The ground-state spin of Mn₁₀ as a strip of 8 edge-sharing triangles

All 10 sites are Mn³⁺ (s = 2). H = Σ J Sᵢ·Sⱼ over 17 bonds (model values, cm⁻¹):
J = 10 on 1–3, 2–4, 3–5, 4–6, 5–7, 6–8, 7–9, 8–10
J = 4 on 1–2, 2–3, 3–4, 4–5, 5–6, 6–7, 7–8, 8–9, 9–10
Without diagonalizing, which total spin from 0 to 20 has the least energy E(S)? M is the total Sᶻ.

Bounds are rounded outwards (lower ones down, upper ones up) unless marked “about”. Differences and the percentage come from the printed bounds.

Lieb–Mattis fails on the loop 1–2–3–1, with its 3 antiferromagnetic bonds. A best collinear state turns 2, 3, 6, 7, 10 down and frustrates 2–3, 4–5, 6–7, 8–9, for an energy −464 + 2×64 = −336 and |M| = 0.

S(A) sums the spins on the sites A, and a ⊗ b → c gives the sizes of two spins and of their sum. In a coupled state Sᵢ acts as gᵢS(A) (projection theorem), with g = 1 at first. Joining A to B adds the energy K times the product S(A)·S(B), where K = Σ J gᵢgⱼ over the bonds between them:
  Align S(2,6) to 4: g = 1/2.
  Align S(5,9) to 4: g = 1/2.
  S(2,6) with S₄, 4 ⊗ 2 → 2: product (6 − 20 − 6)/2 = −10, K = 2×10×(1/2) = 10, energy −100; g scales by (20 − 10)/6 = 5/3 and −2/3.
  S(2,4,6) with S₁₀, 2 ⊗ 2 → 4: product (20 − 6 − 6)/2 = 4, K = 0, energy 0; g scales by 1/2 and 1/2.
  S(2,4,6,10) with S₈, 4 ⊗ 2 → 2: product (6 − 20 − 6)/2 = −10, K = 10×(5/12) + 10×(1/2) = 55/6, energy −275/3; g scales by (20 − 10)/6 = 5/3 and −2/3.
  S(5,9) with S₇, 4 ⊗ 2 → 2: product (6 − 20 − 6)/2 = −10, K = 2×10×(1/2) = 10, energy −100; g scales by (20 − 10)/6 = 5/3 and −2/3.
  S(2,4,6,8,10) with S₃, 2 ⊗ 2 → 4: product (20 − 6 − 6)/2 = 4, K = 4×(25/36) + 4×(−5/9) = 5/9, energy 20/9; g scales by 1/2 and 1/2.
  S₁ with S(2,3,4,6,8,10), 2 ⊗ 4 → 2: product (6 − 6 − 20)/2 = −10, K = 4×(25/72) + 10×(1/2) = 115/18, energy −575/9; g scales by (6 − 10)/6 = −2/3 and 5/3.
  S(1,2,3,4,6,8,10) with S(5,7,9), 2 ⊗ 2 → 0: product (0 − 6 − 6)/2 = −6, K = 10×(5/6)×(5/6) + 4×(−25/54)×(5/6) + 4×(125/216)×(5/6) + 4×(−2/3)×(125/216) + 4×(−2/3)×(−5/9) + 4×(−5/9)×(5/6) + 4×(25/36)×(5/6) = 835/108, energy −835/18.
So min E ≤ −2×100 − 275/3 + 20/9 − 575/9 − 835/18 = −7195/18, with S = 0. A matrix-product state certifies E(0) ≤ −412.32. Any sector with a lower bound above that is out.

Split H − 32M into solvable pieces, whose minima add up to a lower bound. M′ is a piece's own M:
  2 S₁·S₂ − 6M′ is least at 2 ⊗ 2 → 2: 2×(−3) − 6×2 = −18; likewise S₉·S₁₀
  3 S₁·S₃ − 6M′ is least at 2 ⊗ 2 → 1: 3×(−5) − 6×1 = −21; likewise S₈·S₁₀
  7 S₂·S₄ − 14M′ is least at 2 ⊗ 2 → 1: 7×(−5) − 14×1 = −49; likewise S₇·S₉
  4 S₄·S₆ − 6M′ is least at 2 ⊗ 2 → 1: 4×(−5) − 6×1 = −26; likewise S₅·S₇
  5 S₃·S(1,5) − 14M′ is least at 2 ⊗ 4 → 2: 5×(−10) − 14×2 = −78; likewise S₈·S(6,10)
  S₄·S(2,6) − 2M′ is least at 2 ⊗ 4 → 2: −10 − 2×2 = −14; likewise S₇·S(5,9)
  3 S₅·S(3,7) is least at 2 ⊗ 4 → 2: 3×(−10) = −30; likewise S₆·S(4,8)
  S(1,2,3)² − 6M′ is least at spin 2: 6 − 6×2 = −6; likewise S(8,9,10)²
  S(2,3,4)² − 4M′ is least at spin 1: 2 − 4×1 = −2; likewise S(7,8,9)²
  S(3,4,5)² − 2M′ is least at spin 0: 0 − 2×0 = 0; likewise S(6,7,8)²
  S(4,5,6)² − 4M′ is least at spin 1: 2 − 4×1 = −2; likewise S(5,6,7)²
Bonds in several pieces get their full J: 2×2 = 4 on 1–2, 2–3, 3–4, 4–5, 5–6; 5 + 3 + 2 = 10 on 1–3, 3–5; 7 + 2 + 1 = 10 on 2–4; 4 + 3 + 2 + 1 = 10 on 4–6 (and bonds equivalent by symmetry). The pieces' fields total 14 + 3×6 = 32 on 1, 10; 14 + 2×6 + 4 + 2 = 32 on 2, 3, 8, 9; 14 + 6 + 2×4 + 2×2 = 32 on 4, 5, 6, 7. Subtract the squares' s(s+1) terms, 144. The sum is −2×18 − 2×21 − 2×49 − 2×26 − 2×78 − 2×14 − 2×30 − 2×6 − 2×2 − 2×2 − 144 = −636, so at M = S, E(S) ≥ −636 + 32S. That reaches −412.32 at S ≈ 6.99, and excludes S ≥ 7.

A moment bound minimizes ⟨H⟩ requiring only ⟨O†O⟩ ≥ 0 for spin polynomials O of a given degree (at degree 3, scalars and vectors on connected sites), and that S² acts as S(S+1) in the moments used. Optimality adds two facts about a sector's lowest state: ⟨[H, Sᵢ·Sⱼ×Sₖ]⟩ = 0, and ⟨[O, [H, O]]⟩ ≥ 0 for O = Σ c Sᵢ·Sⱼ. Certified bounds on E(S) (costs are for S = 0), with a dash where one wasn't run:
S | multiplets | degree 1 (25 moments, <0.1 s) ≥ | degree 2 (560, 0.4 s) ≥ | + optimality (560, 0.7 s) ≥ | + degree 3 (2793, 9 s) ≥ | trial ≤
0 | 19,845 | −504.01 | −414.45 | −413.96 | −412.54 | −412.32
1 | 56,925 | −503.78 | −413.29 | −412.71 | −411.01 | −410.50
2 | 86,725 | −500.60 | −409.53 | – | – | –
3 | 106,050 | −493.98 | −402.80 | – | – | –
4 | 113,706 | −483.51 | −392.60 | – | – | –
5 | 110,529 | −468.71 | −375.77 | – | – | –
6 | 98,945 | −449.12 | −353.00 | – | – | –
7 | 82,215 | −424.63 | −325.28 | – | – | –
The spins not listed are already excluded.

Degree 1 removes none; degree 2 removes S = 2 to 6; optimality removes none; degree 3 removes S = 1. E(0) is enclosed to 0.22 cm⁻¹ (0.053% of 412.32). So the ground state has S = 0, as the collinear state suggests. The lowest level of another spin lies between −411.01 + 412.32 = 1.31 and −410.5 + 412.54 = 2.04 cm⁻¹ higher. In H − hM, no higher spin crosses before h = 1.31 cm⁻¹, about 1.4 T at g = 2 (0.9337 cm⁻¹ per tesla).

Uncertified, symmetrized ⟨Sᵢ·Sⱼ⟩ at S = 0 in the last relaxation (trial state in brackets), for one bond of each symmetry class: −4.31 (−4.30) on 1–2, −4.86 (−4.86) on 1–3, 3.07 (3.08) on 2–3, −5.18 (−5.18) on 2–4, −2.81 (−2.83) on 3–4, −4.73 (−4.72) on 3–5, 2.42 (2.45) on 4–5, −4.56 (−4.56) on 4–6, −3.21 (−3.23) on 5–6.